Cutting planes from counting electrons and coupling spins: 8 electrons in 8 orbitals of CrOH⁺ with its Cr–O bond stretched to 4.10 Å

CrOH⁺, with its Cr–O bond stretched from 1.74 to 4.10 Å. It lies in the xy plane. We keep 8 electrons in 8 localized ROHF/def2-SVP orbitals of the quintet, and freeze the other 24. Filled in the mean field: 1 = σ(Cr–O), 2 = pz(O). Half filled: 3 = d(Cr), 4 = dxz(Cr), 5 = dxy(Cr), 6 = d′(Cr). Empty: 7 = σ*(Cr–O), 8 = dyz(Cr).

H = Σ h_pq E_pq + ½ Σ (pq|rs)(E_pq E_rs − δ_qr E_ps), where E_pq = a_p†a_q + b_p†b_q, and a and b annihilate up and down electrons. Our bounds are for this finite model, defined by these rounded integrals, with h_pq = h_qp, (pq|rs) = (qp|rs) = (rs|pq) and all others zero. Repulsion integrals under 2 were replaced by their mean field. All energies are in millihartree.
h11 = −2505, h22 = −2767, h33 = −3811, h44 = −3796, h55 = −3801, h66 = −3794, h77 = −2471, h88 = −3671, h13 = 25, h15 = 6, h16 = 24, h17 = 269, h28 = −2, h37 = 18, h67 = 18
(11|11) = 331, (11|22) = 422, (11|33) = 231, (11|44) = 229, (11|55) = 230, (11|66) = 229, (11|77) = 322, (11|88) = 229, (22|22) = 786, (22|33) = 128, (22|44) = 127, (22|55) = 128, (22|66) = 127, (22|77) = 406, (22|88) = 129, (33|33) = 829, (33|44) = 760, (33|55) = 759, (33|66) = 746, (33|77) = 239, (33|88) = 747, (44|44) = 819, (44|55) = 755, (44|66) = 772, (44|77) = 238, (44|88) = 717, (55|55) = 820, (55|66) = 774, (55|77) = 238, (55|88) = 717, (66|66) = 819, (66|77) = 238, (66|88) = 705, (77|77) = 317, (77|88) = 236, (88|88) = 738
(12|12) = 19, (13|13) = 3, (14|14) = 3, (15|15) = 3, (16|16) = 3, (17|17) = 187, (18|18) = 5, (27|27) = 19, (34|34) = 32, (35|35) = 33, (36|36) = 36, (37|37) = 3, (38|38) = 17, (45|45) = 32, (46|46) = 24, (47|47) = 3, (48|48) = 30, (56|56) = 23, (57|57) = 3, (58|58) = 30, (67|67) = 4, (68|68) = 33, (78|78) = 5
(11|17) = −129, (11|37) = −3, (11|67) = −3, (22|13) = 2, (22|16) = 3, (22|17) = −281, (22|28) = 2, (22|37) = −5, (22|67) = −5, (33|13) = −8, (33|15) = −2, (33|16) = −8, (33|17) = 102, (33|37) = −2, (33|67) = −3, (44|13) = −6, (44|15) = −2, (44|16) = −7, (44|17) = 103, (44|36) = −16, (44|67) = −2, (55|13) = −8, (55|15) = −2, (55|16) = −7, (55|17) = 102, (55|36) = 16, (55|37) = −3, (55|67) = −2, (66|13) = −7, (66|15) = −2, (66|16) = −7, (66|17) = 102, (66|37) = −2, (77|17) = −118, (77|37) = −2, (77|67) = −2, (88|13) = −7, (88|16) = −8, (88|17) = 100, (88|37) = −2, (88|67) = −4
(12|27) = −19, (13|17) = −2, (13|37) = 3, (14|47) = 3, (15|57) = 3, (16|17) = −3, (16|67) = 3, (17|37) = 3, (17|67) = 3, (18|45) = 2, (18|68) = −3, (18|78) = 5, (34|46) = 9, (34|58) = 14, (35|48) = −14, (35|56) = −9, (45|68) = −15, (45|78) = 2, (46|58) = 9, (48|56) = 8, (68|78) = −3

How far can a lower bound on the energy E of the lowest quintet be raised by linear inequalities that can be derived by hand, with no new matrix conditions? The variational 2-RDM (two-electron reduced density matrix) lower bound, or bootstrap, is a semidefinite program. Its unknowns are the one- and two-body moments (expectation values), and it minimizes ⟨H⟩ under conditions that the true state meets. The moments that it finds, the minimizer, need not be those of any state. They can be taken real, and averaged over spin rotations and the changes of orbitals' signs that leave H unchanged. For an open shell, averaging over rotations makes the program smaller but the bound weaker. We start with the sum rules ⟨N⟩ = 8, ⟨E_pq N⟩ = 8⟨E_pq⟩ and ⟨S²⟩ = 6, and with ⟨O†O⟩ ≥ 0 for every O that removes two electrons (the P condition), adds two (Q) or moves one (G). At each step we try several further conditions, and keep the cheapest that gains at least two thirds as much as the best.

For orbital 1, say, n1 = E11, q1 = n1 − 1, S1 is its spin, and s1 projects on single occupation. A configuration lists the number of electrons in each orbital. The upper bound comes from a trial state, here the lowest quintet eigenvector, at −15927.881. Its main configurations, with their weights rounded down, are 11111111 49.2%, 21111101 30.4%, 01111121 19.6%, 21011111 0.36%, 11011121 0.28%. Numbers are computed in floating point unless they are called proved. Proved bounds are rounded outwards. Unproved energies and gains can be off by 1 in their last digit, as we round them so that they add up. Working uses the printed numbers, an expectation value given without working uses the unrounded moments, and a 0 may be a small number rounded.

Step 1. P, Q and G give −15963.806, which leaves a gap of 35.925. We show a few of the moments, rounded, in units of 10⁻³. We mostly pick ones that differ a lot from the trial state's, or that a test below depends on.
moment | meaning | trial state | minimizer
q2 | excess electrons in pz(O) | 0 | 432
q5 | excess electrons in dxy(Cr) | 0 | −154
q6 | excess electrons in d′(Cr) | 0 | −148
q2q7 | excess electrons in pz(O) times excess electrons in σ*(Cr–O) | 0 | −100
S1·S7 | spin correlation of σ(Cr–O) and σ*(Cr–O) | −369 | 15
S2·S5 | spin correlation of pz(O) and dxy(Cr) | −350 | 30
E71² | a pair from σ(Cr–O) to σ*(Cr–O) | 489 | −471
Against the trial state, the minimizer changes the terms of H that move no electrons by −462.99. Among the others, it saves most on moving a pair from σ(Cr–O) to σ*(Cr–O) (−179.63).

To find the numbered tests, we scan thousands of simple inequalities at the minimizer, and pick a few that it breaks, favouring short ones with a large estimated gain. For contrast, we sometimes add one that it meets.

(1) Let F be the part of H on dxy(Cr), d′(Cr) and dyz(Cr), with the mean field of electrons outside (1 in orbital 1, 1 in orbital 2, 1 in orbital 3, 1 in orbital 4, 1 in orbital 7), which makes h55 = −1726.5, h66 = −1715.5, h88 = −1641.5, h56 = 0, h58 = 0 and h68 = 0.
Diagonalizing it for each number of electrons and spin that can occur there, and rounding down to eighths, shows that F is at least: (0, 0) 0, (1, ½) −1726.5, (2, 0) −2648.625, (2, 1) −2691, (3, ½) −2896.75, (3, 3/2) −2973.5, (4, 0) −2415.625, (4, 1) −2455, (5, ½) −1200.5, (6, 0) 822.
With X = n5 + n6 + n8 − 3 and T = S5 + S6 + S8, it follows that F ≥ L = −2894.75 + 101 X + 346 X² − 21 T². This is a subsystem constraint.
As plain numbers, the minimizer has ⟨F⟩ = −2833.22, ⟨X⟩ = −0.4839, ⟨X²⟩ = 0.5013 and ⟨T²⟩ = 2.9055, so ⟨F − L⟩ = −2833.22 + 2894.75 − 101(−0.4839) − 346(0.5013) + 21(2.9055) ≈ −2.03, which is impossible. The trial state gives 0.

(2) X = q1 + q2 + q7, the electrons in σ(Cr–O), pz(O) and σ*(Cr–O) less 3, takes integer values, so X² ≥ X.
⟨X⟩ = ⟨q1 + q2 + q7⟩ = 307 + 432 + 39 = 778
⟨X²⟩ = ⟨3 − s1 − s2 − s7 + 2 q1q2 + 2 q1q7 + 2 q2q7⟩ = 3000 − 290 − 567 − 318 + 2(−7) + 2(−493) + 2(−100) = 625
⟨½X(X − 1)⟩ = ½(625) − ½(778) = −76.5, which is impossible. The trial state gives 0.

A condition's cost is its number of Lagrange multipliers: one for an equation or inequality, and r(r + 1)/2 for each spin block with r rows, which makes 6304 for P, Q and G. Its gain is the rise in the bound when we add it and solve again.
condition | cost | gain
(1) alone | 1 | 0.294
(2) alone | 1 | 16.824
(1) and (2) | 2 | 16.946
(2) for every choice of orbitals | 56 | 16.831
We keep (2) alone, and the gap falls to 19.101.

Step 2.
moment | meaning | trial state | minimizer
q4 | excess electrons in dxz(Cr) | 0 | −179
q5 | excess electrons in dxy(Cr) | 0 | −172
S1·S7 | spin correlation of σ(Cr–O) and σ*(Cr–O) | −369 | 16
S2·S3 | spin correlation of pz(O) and d(Cr) | −348 | −30
E71² | a pair from σ(Cr–O) to σ*(Cr–O) | 489 | −366

(3) X = −q4 − q5 − q6, or 3 less the electrons in dxz(Cr), dxy(Cr) and d′(Cr), takes integer values, so X² ≥ X.
⟨X⟩ = ⟨−q4 − q5 − q6⟩ = −(−179) − (−172) − (−166) = 517
⟨X²⟩ = ⟨3 − s4 − s5 − s6 + 2 q4q5 + 2 q4q6 + 2 q5q6⟩ = 3000 − 820 − 828 − 834 + 2(7) + 2(−53) + 2(−60) = 306
⟨½X(X − 1)⟩ = ½(306) − ½(517) = −105.5, which is impossible. The trial state gives 0.

condition | cost | gain
(3) alone | 1 | 3.436
(1) alone | 1 | 0.122
(3) for every choice of orbitals | 56 | 7.025
We keep (3) for every choice of orbitals, and the gap falls to 12.076.

Step 3.
moment | meaning | trial state | minimizer
q5 | excess electrons in dxy(Cr) | 0 | −188
q6 | excess electrons in d′(Cr) | 0 | −124
S1·S7 | spin correlation of σ(Cr–O) and σ*(Cr–O) | −369 | 13
S2·S5 | spin correlation of pz(O) and dxy(Cr) | −350 | 4
E71² | a pair from σ(Cr–O) to σ*(Cr–O) | 489 | −354

(4) Let T = S1 + S2 + S8, the spin of σ(Cr–O), pz(O) and dyz(Cr), and X = s8 − s1 − s2. If just 8 is singly occupied, X = 1 and a spin is left over, so T² ≥ ¾. Otherwise X ≤ 0. So T² ≥ ¾X.
⟨T² − ¾X⟩ = ⟨(3/2) s1 + (3/2) s2 + 2 S1·S2 + 2 S1·S8 + 2 S2·S8⟩ = (3/2)(390) + (3/2)(509) + 2(−42) + 2(−8) + 2(−319) = 610.5, so it holds. The trial state gives 1539.

(5) X = −q5 − q6, or 2 less the electrons in dxy(Cr) and d′(Cr), takes integer values, so X² ≥ X.
⟨X⟩ = ⟨−q5 − q6⟩ = −(−188) − (−124) = 312
⟨X²⟩ = ⟨2 − s5 − s6 + 2 q5q6⟩ = 2000 − 809 − 864 + 2(−28) = 271
⟨½X(X − 1)⟩ = ½(271) − ½(312) = −20.5, which is impossible. The trial state gives 0.

(6) Let F be the part of H on d(Cr), dxy(Cr) and d′(Cr), with the mean field of electrons outside (1 in orbital 1, 1 in orbital 2, 1 in orbital 4, 1 in orbital 7, 1 in orbital 8), which makes h33 = −1733.5, h55 = −1767, h66 = −1755, h35 = 0, h36 = −20.5 and h56 = 0.
Diagonalizing it for each number of electrons and spin that can occur there shows that F is at least: (0, 0) 0, (1, ½) −1767.5, (2, 0) −2732.625, (2, 1) −2778.5, (3, ½) −2995, (3, 3/2) −3068.5, (4, 0) −2434.125, (4, 1) −2485.75, (5, ½) −1174, (6, 0) 889.
With X = n3 + n5 + n6 − 3 and T = S3 + S5 + S6, it follows that F ≥ L = −2982.625 + 116 X + 366 X² − 23 T².
As plain numbers, the minimizer has ⟨F⟩ = −2942.4, ⟨X⟩ = −0.4417, ⟨X²⟩ = 0.4417 and ⟨T²⟩ = 2.9609, so ⟨F − L⟩ = −2942.4 + 2982.625 − 116(−0.4417) − 366(0.4417) + 23(2.9609) ≈ −2.1, which is impossible. The trial state gives 0.41. Mixing in 2.1/2.51 ≈ 84% of the trial state would repair it, so alone it can close at most that much of the gap.

condition | cost | gain
(5) alone | 1 | 0.206
(6) alone | 1 | 0.451
(1) alone | 1 | 0.000
(5) for every choice of orbitals | 28 | 0.515
(4) for every choice of orbitals | 168 | 0.000
We keep (6) alone, and the gap falls to 11.625.

Step 4. The unit is now 10⁻⁴.
moment | meaning | trial state | minimizer
q3 | excess electrons in d(Cr) | −65 | −1267
q4 | excess electrons in dxz(Cr) | 0 | −1865
S1·S7 | spin correlation of σ(Cr–O) and σ*(Cr–O) | −3690 | 37
S2·S5 | spin correlation of pz(O) and dxy(Cr) | −3500 | 26
E71² | a pair from σ(Cr–O) to σ*(Cr–O) | 4893 | −3625
Against the trial state, the minimizer changes the terms of H that move no electrons by −431.90. Among the others, it saves most on moving a pair from σ(Cr–O) to σ*(Cr–O) (−159.30).

(7) Let F be the part of H on d(Cr), dxz(Cr) and d′(Cr), with the mean field of electrons outside (1 in orbital 1, 1 in orbital 2, 1 in orbital 5, 1 in orbital 7, 1 in orbital 8), which makes h33 = −1735, h44 = −1764, h66 = −1752.5, h34 = 0, h36 = 20.5 and h46 = 0.
Diagonalizing it for each number of electrons and spin that can occur there shows that F is at least: (0, 0) 0, (1, ½) −1766.125, (2, 0) −2729.375, (2, 1) −2777.5, (3, ½) −2991.625, (3, 3/2) −3065.5, (4, 0) −2431.375, (4, 1) −2482.25, (5, ½) −1171, (6, 0) 892.
With X = n3 + n4 + n6 − 3 and T = S3 + S4 + S6, it follows that F ≥ L = −2976.125 + 122 X + 368 X² − 24 T².
As plain numbers, the minimizer has ⟨F⟩ = −2942.82, ⟨X⟩ = −0.4282, ⟨X²⟩ = 0.4282 and ⟨T²⟩ = 2.9499, so ⟨F − L⟩ = −2942.82 + 2976.125 − 122(−0.4282) − 368(0.4282) + 24(2.9499) ≈ −1.23, which is impossible. The trial state gives 0.7. So alone it can close at most 1.23/1.93 ≈ 64% of the gap.

(8) X = −q3 − q4, or 2 less the electrons in d(Cr) and dxz(Cr), takes integer values, so X² ≥ X.
⟨X⟩ = ⟨−q3 − q4⟩ = −(−1267) − (−1865) = 3132
⟨X²⟩ = ⟨2 − s3 − s4 + 2 q3q4⟩ = 20000 − 8632 − 8004 + 2(−335) = 2694
⟨½X(X − 1)⟩ = ½(2694) − ½(3132) = −219, which is impossible. The trial state gives 0.2.

A triangle inequality says that the probabilities of an occupation pattern on three spin orbitals and of its opposite have a nonnegative sum.
condition | cost | gain
(7) alone | 1 | 0.121
(8) alone | 1 | 0.133
(5) alone | 1 | 0.088
(8) for every choice of orbitals | 28 | 0.386
(5) for every choice of orbitals | 28 | 0.386
all triangle inequalities | 1120 | 0.000
We keep (8) for every choice of orbitals, and the gap falls to 11.239.

Step 5.
moment | meaning | trial state | minimizer
q2 | excess electrons in pz(O) | 0 | 5020
q2q8 | excess electrons in pz(O) times excess electrons in dyz(Cr) | 0 | −1665
S1·S7 | spin correlation of σ(Cr–O) and σ*(Cr–O) | −3690 | 91
S2·S4 | spin correlation of pz(O) and dxz(Cr) | −3500 | 54
E71² | a pair from σ(Cr–O) to σ*(Cr–O) | 4893 | −3704

(9) X = q1 + q2 + q7 + q8, the electrons in σ(Cr–O), pz(O), σ*(Cr–O) and dyz(Cr) less 4, takes integer values, so X² ≥ X.
⟨X⟩ = ⟨q1 + q2 + q7 + q8⟩ = 2830 + 5020 + 847 + (−2393) = 6304
⟨X²⟩ = ⟨4 − s1 − s2 − s7 − s8 + 2 q1q2 + 2 q1q7 + 2 q1q8 + 2 q2q7 + 2 q2q8 + 2 q7q8⟩ = 40000 − 3734 − 4974 − 3355 − 6669 + 2(9) + 2(−3957) + 2(−1183) + 2(−671) + 2(−1665) + 2(−224) = 5886
⟨½X(X − 1)⟩ = ½(5886) − ½(6304) = −209, which is impossible. The trial state gives 0.3.

condition | cost | gain
(9) alone | 1 | 0.235
(7) alone | 1 | 0.095
(5) for every choice of orbitals | 28 | 0.000
all triangle inequalities | 1120 | 0.000
The last addition has cut the gain of (5) for every choice of orbitals from 0.386 to 0.000. We keep (9) alone, and the gap falls to 11.004.

Erdahl's T1 condition is ⟨O†O + OO†⟩ ≥ 0 for any sum O of products of three annihilators. The three-body terms cancel. T2 is like T1, but for products of a creator followed by two annihilators. T2′ extends T2 by letting each of its two squares add its own single annihilators, on any of the same orbitals, to O.
These five additions cost 87, and close 69% of the gap. Leaving out each addition in turn would lose 15.164, 0.886, 0.426, 0.454 and 0.235. For comparison, P, Q and G would leave 34.996 with all of T1 at a cost of 15792, or 23.630 with all of T2′ at a cost of 164856. On top of all of T2′, our inequalities would still gain 20.782, so it doesn't imply them all.

For the member of the multiplet with Sz = S, which S₊ annihilates, instead of the average over rotations, P, Q and G alone would cost 18200 and leave an energy gap of 16.217.

For the conditions that we kept, the Lagrange multipliers write H as a constant plus terms with nonnegative expectation values (a sum-of-squares certificate, too long to print). Rounding them and the trial state, checking in exact arithmetic and rounding the result outwards proves −15938.885 ≤ E ≤ −15927.880.
Evaluating the certificate in the trial state shows where the remaining gap is, rounded so as to add up: 0.172 in P, 0.156 in Q, 10.523 in G, 0.009 in (2), 0.001 in (3) for every choice of orbitals, 0.142 in (6) and 0.001 in (8) for every choice of orbitals. The other condition has under 0.001.